47 + 4 unequal charges on the sphere S⁵ with the inverse-cube repulsion 1/r³

51 classical particles lie on the unit sphere in ℝ⁶: 47 of kind A with charge q = 1 and 4 of kind B with charge q = 10. A pair at chord distance r has the energy qq′ times 1/r³. Enclose the lowest total energy E₀.

Bounds are rounded outwards (lower ones down, upper ones up). Unless stated otherwise, gaps come from the printed bounds.

With t = x·y = 1 − r²/2, two unit charges have f(t) = 1/(2 − 2t)^(3/2). The zonal polynomials of S⁵ are P₁ = t, P₂ = (6t² − 1)/5, P₃ = (8t³ − 3t)/5, P₄ = (80t⁴ − 48t² + 3)/35, … By the addition theorem, Σ_ij z_i z_j P_k(t_ij) ≥ 0 for any weights z.

First take z = q. Then any h = Σ c_k P_k ≤ f with c₁, c₂, … ≥ 0 gives E₀ ≥ [7569c₀ − 447h(1)]/2, as Σq = 87 and Σq² = 447. That is the Delsarte–Yudin problem for M = 2523/149 ≈ 16.933 equal particles. If their low multipoles vanished, a particle's partners would have Σ t^j = M⟨t^j⟩ − 1, with the uniform average ⟨t^j⟩, that is −1, 1.8221, −1, 0.0583, … The best h of degree m touches f at the nodes t of their Gauss or Radau rule, with weights w, and proves 223.5 Σ w f. The table uses the unrounded t and w.
m | t (w) | f(t) | lower bound
1 | −0.063 (15.93) | 0.3227 | 1149
2 | −1 (1.78), 0.055 (14.15) | 0.1250, 0.3849 | 1267
3 | −0.634 (4.03), 0.131 (11.9) | 0.1693, 0.4361 | 1312

A single h touches f at the same t for all pairs, whatever their charges. Instead give pairs of the kinds a and b their own h_ab = c_ab + Σ G_k[a, b] P_k ≤ f. If the matrices G_k are positive semidefinite, each multipole term T_k = ½ Σ_ij q_i q_j G_k[a_i, a_j] P_k(t_ij) is nonnegative, and E is a constant plus Σ_pairs qq′(f − h_ab) + Σ T_k. A certificate of degree 4, checked in interval arithmetic, is
h_AA = 0.52336 + 1.0056 P₁ + 1.1344 P₂ + 0.9445 P₃ + 0.4173 P₄
h_AB = 0.46089 + 0.6973 P₁ + 0.5441 P₂ + 0.2242 P₃ − 0.023 P₄
h_BB = 0.39958 + 0.4836 P₁ + 0.261 P₂ + 0.0533 P₃ + 0.0013 P₄
The G_k pass an exact positivity test, with determinants 8.1×10⁻⁵, 3.4×10⁻⁵, 7.6×10⁻⁵, 1.3×10⁻⁵. The constant is qq′c_ab for each pair, less ½q² Σ_k G_k[a, a] for each particle:
E₀ ≥ 1081 × 0.52336 + 1880 × 0.46089 + 600 × 0.39958 − 23.5 × 3.5018 − 200 × 0.7992 = 1429.84106.

Semidefinite programs give the best certificates. The middle columns are the dual optimum's nearest shell with at least 0.05 partners, as t (partners), and are uncertified.
degree | A around A | A around B | B around B | lower bound | seconds
1 | 0.028 (46) | −0.073 (47) | −0.186 (3) | 1160 | 0.07
2 | 0.204 (37.39) | 0.034 (45.44) | −0.172 (2.42) | 1296 | 0.1
4 | 0.466 (19.49) | 0.143 (35.72) | −0.195 (2.72) | 1429.9 | 0.2
5 | 0.499 (16.42) | 0.183 (30.65) | −0.17 (2.93) | 1446.05 | 0.2
6 | 0.499 (16.42) | 0.183 (30.64) | −0.17 (2.93) | 1446.05 | 0.3
10 | 0.501 (16.35) | 0.182 (30.42) | −0.167 (3) | 1446.25 | 0.4
18 | 0.501 (16.35) | 0.182 (30.42) | −0.167 (3) | 1446.25 | 0.8

The best of 800 numerical descents has its nearest pairs in these ranges (up to four in a row).
pairs | t (partners) | energy of all such pairs
A around A | 0.59 to −0.42 (40.3), −0.56 to −0.82 (5.66), −0.89 (0.04) | 566.43
A around B | 0.28 to 0.07 (30), −0.07 (1), −0.28 to −0.39 (2.5), −0.47 to −0.56 (12.5) | 724.80
B around B | −0.18 to −0.19 (2.5), −0.26 (0.5) | 160.94
So 1446.25 ≤ E₀ ≤ 1452.17. Relative to the correlation energy (the 966.0 saved over random positions), the gap is 15% with a single h of degree 3, and with matrices 30% at degree 1, 16% at 2, 2.3% at 4, 0.63% at 5, 0.63% at 6, 0.61% at 10 and 0.61% at 18.

From unrounded values, the last gap comes from f − h on AA pairs (38%), f − h on AB pairs (22%), T₉ (14%), T₄ (12%) and other terms, each no larger (14% in all). In the degree-18 certificate, the top eigenvectors of G₁, G₂, …, times the charges, weight a B 6.71, 4.44, 1.96, −0.43, −1.81 times as much as an A, against the charge ratio 10.